Weighted clusters for a compass–Γ-type model on an eight-coordinated tetragonal net, K = (−1, −1), Γ = 1

Spins 1/2 with Pauli matrices σ = (X, Y, Z) sit on an infinite eight-coordinated tetragonal net. Its 3D cell has two sites (A1, A2), and A1(0,0,1) is A1 shifted by (0,0,1) cells. Each cell's eight bonds form two symmetry classes:
class 1, K₁ = −1: x-bonds A1–A1(0,0,1), A1–A1(1,1,1), A2–A2(1,0,1), A2–A2(0,1,1) (making sheets)
class 2, K₂ = −1: y-bonds A1–A2, A1–A2(1,−1,0); z-bonds A1–A2(1,0,0), A1–A2(0,−1,0) (making sheets)
H = Σ K σᵞᵢσᵞⱼ + Γ Σ (σᵅᵢσᵝⱼ + σᵝᵢσᵅⱼ) counts each bond once, with Γ = 1. Here γ is the bond's own axis, and α and β are the other two. Bound the ground-state energy per site, e.

Bounds are rounded outwards (lower ones down, upper ones up). Unless stated otherwise, gaps and percentages come from the printed numbers.

Let k₁, k₂ be the means of ⟨σᵞσᵞ⟩ over each class and g₁, g₂ those of ⟨σᵅσᵝ + σᵝσᵅ⟩ over each class. Then e = −2k₁ − 2k₂ + 2g₁ + 2g₂. A symmetry that permutes the bonds' axes permutes X, Y and Z with them, by a rotation that includes time reversal if the permutation is odd. One bond is diagonal in Bell states, with levels 1, 1, −3, 1. Term by term, e ≥ −4 × 3 = −12.0000.

Any state bounds e from above. These repeat a unit along the given cell vectors, perhaps with commuting or disjoint gates on top, so that interval arithmetic can evaluate them on the infinite lattice.
optimized unit | repeated by | e ≤
four unentangled spins | (1,1,2) (1,0,0) (0,1,0) | −3.3722
four spins with 16 commuting gates exp(−iθSᶻSᶻ), one a bond, in local axes | (1,1,2) (1,0,0) (0,1,0) | −3.8525
one 16-site and one 8-site cluster | (2,1,2) (1,−1,−2) (0,2,0) | −3.6177
one 12-site cluster joined by three 4-site gates | (2,2,2) (1,−1,0) (0,1,2) | −3.7450

For Anderson's cluster bound, spread one cell's total couplings, −4 for k₁, −4 for k₂, 4 for g₁ and 4 for g₂, over the matching terms in a cluster, to make an operator W. Averaged over its symmetry copies, ⟨W⟩ = 2e in the ground state, so e ≥ λ/2 for its lowest eigenvalue λ. The weights can be tuned, and other terms added with weights that cancel over equivalent places, since neither changes that average. These are five of 38 clusters tried with tuned weights, each the best trade-off of bound and simplicity in its size range, except IV, picked as a weaker contrast:
I, a square with one of its 21 neighbours: A1, A2, A2(1,0,1), A2(1,−1,0), A1(0,0,1)
II, a class-2 bond with five of its 14 neighbours: A1, A2, A1(−1,1,0), A2(1,0,1), A2(0,−1,−1), A1(−1,0,0), A1(0,1,0)
III, a square with four of its 21 neighbours: A1, A2, A2(1,0,1), A2(1,−1,0), A1(0,0,1), A1(1,1,1), A2(1,0,0), A2(0,−1,0)
IV, a square with four of its 22 neighbours: A1, A2, A2(1,0,1), A1(0,0,1), A2(0,−1,0), A1(0,1,1), A1(−1,0,0), A2(0,0,1)
V, A1 with its eight neighbours and two further sites: A1, A2, A2(1,−1,0), A2(1,0,0), A2(0,−1,0), A2(1,0,1), A2(0,−1,−1), A1(0,0,1), A1(0,0,−1), A1(1,1,1), A1(−1,−1,−1)

The table has certified lower bounds on e, with the number of free weights in brackets. The gap is from a row's best bound to the best trial state's energy, relative to that energy's magnitude, 3.8525.
cluster | sites | bonds by class | equal weights | tuned weights | added pair terms | added four-site terms | gap | seconds
I | 5 | 3+3 | −6.1170 | −5.9778 (4) | −5.4497 (29) | −5.4358 (65) | 41% | 0.4
II | 7 | 2+4 | −5.5312 | −5.5312 (4) | −4.9584 (44) | not run | 29% | 1
III | 8 | 4+6 | −5.4719 | −5.2210 (6) | −4.8462 (60) | not run | 26% | 5
IV | 8 | 4+8 | −6.2443 | none free | none free | not run | 62% | <0.1
V | 11 | 8+8 | −5.2337 | −4.7332 (6) | −4.2500 (66) | not run | 10% | 27
On V, tuned weights close 36% of the gap from −5.2337 and added pair terms 35%. The 7 sites of II beat the 8 of IV by 1.2859.

Number the sites of V from 1 to 11. Each row's terms share its weight evenly.
for | terms | equal weight | mean in a ground state of that W | tuned weight
k₁ | 1–8, 1–9, 1–10, 1–11 | −2 | 0.207 | −3.1
k₁ | 2–6, 2–7, 3–6, 3–7 | −2 | 0.317 | −0.9
k₂ | 1–2, 1–3 | −1 | 0.720 | −2.3
k₂ | 1–4, 1–5 | −1 | 0.249 | −2.1
k₂ | 6–8, 6–10, 7–9, 7–11 | −2 | 0.779 | 0.4
g₁ | 1–8, 1–9, 1–10, 1–11 | 2 | −0.971 | 3
g₁ | 2–6, 2–7, 3–6, 3–7 | 2 | −1.043 | 1
g₂ | 1–2, 1–3 | 1 | −0.287 | 1.9
g₂ | 1–4, 1–5 | 1 | −1.085 | 1.2
g₂ | 6–8, 6–10, 7–9, 7–11 | 2 | −0.747 | 0.9
Equal weights let g₂ be −1.085 on 1–4 but −0.287 on the equivalent 1–2. Tuning gives these two terms the weights 0.60 and 0.95, and both means become −0.619 in a mixture of the tuned W's lowest states. With these rounded weights, interval Cholesky factorization proves W ≥ −9.4687, so e ≥ −4.7344. The table's −4.7332 comes from a separate certificate, with the weights tuned to seven decimals.

That optimum still tells apart operators that the lattice makes equivalent. Added terms equalize the sets (a), (b) and (c) in turn, each the best of up to four tried, using seven of the 60 further free weights.
set | added terms | mean just before its turn | weight
(a) | X₁Y₆, X₁Y₇ | 0.007 | −0.06
(a) | Z₁X₆, Z₁X₇ | 0.121 | −0.06
(a) | X₄Z₉, X₄Z₁₀, X₅Z₈, X₅Z₁₁ | 0.433 | 1.94
(a) | Y₅X₈, Y₄X₉, Y₄X₁₀, Y₅X₁₁ | 0.081 | −1.82
(b) | X₂Z₄, X₂Z₅, X₃Z₄, X₃Z₅ | −0.328 | −0.37
(b) | Z₂X₄, Z₃X₄, Z₂X₅, Z₃X₅ | 0.0001 | 0.37
(c) | Y₁Z₈, Y₁Z₉, Y₁Z₁₀, Y₁Z₁₁ | −0.470 | 0.28
(c) | Z₁Y₈, Z₁Y₉, Z₁Y₁₀, Z₁Y₁₁ | −0.524 | −0.25
(c) | Y₂Z₆, Y₂Z₇, Y₃Z₆, Y₃Z₇ | −0.624 | −0.36
(c) | Z₂Y₆, Z₃Y₆, Z₂Y₇, Z₃Y₇ | −0.370 | 0.33
The ten earlier weights are now −3.36, −0.64, −2.07, −1.65, −0.28, 3.76, 0.24, 1.44, 2.16, 0.4. With this rounding, W ≥ −8.8463, so e ≥ −4.4232, a gain of 0.3112. With unrounded weights, the three steps bring 78%, 14% and 8% of the gain. The table's −4.2500 comes from a separate certificate, with all 66 free weights tuned to seven decimals.

The best lower bound is the table's entry for V with added pair terms, whose certificate isn't printed. So −4.2500 ≤ e ≤ −3.8525, which is 0.4803 to 0.8778 below the unentangled state's −3.3722. Diagonalizing 16 sites with periods (2,1,2) (1,−1,−1) (0,2,0) gives an uncertified −3.6434, which the upper bound rules out for the infinite lattice.
uncertified mean | optimum of cluster V | best trial state | difference × coefficient in e
k₁ | 0.1387 | 0.0774 | 0.1226
k₂ | 0.4811 | 0.4401 | 0.0820
g₁ | −1.0125 | −0.9586 | 0.1078
g₂ | −0.4927 | −0.4502 | 0.0850
The last column adds up to 0.3974, which differs from cluster V's gap of 0.3975 owing to rounding.

Retuning cluster III, without added terms, at other values of Γ gives these bounds, beside its uncertified means:
Γ | e ≥ | k₁ | k₂ | g₁ | g₂
0.25 | −2.8587 | 0.69 | 0.41 | −0.83 | −0.50
0.5 | −3.5543 | 0.64 | 0.42 | −0.95 | −0.49
0.75 | −4.3560 | 0.39 | 0.50 | −1.27 | −0.44
1.25 | −6.0976 | 0.36 | 0.49 | −1.26 | −0.50
1.5 | −6.9824 | 0.34 | 0.48 | −1.26 | −0.52
2 | −8.7678 | 0.32 | 0.47 | −1.25 | −0.55
Used as a trial state at another Γ, the original ground state has energy e + (2g₁ + 2g₂)(Γ − 1), which can't be below that row's bound. Since e ≤ −3.8525, Γ = 2 gives 2g₁ + 2g₂ ≥ (−8.7678 + 3.8525)/1 ≥ −4.916 and Γ = 0.25 gives 2g₁ + 2g₂ ≤ (−2.8587 + 3.8525)/(−0.75) ≤ −1.325.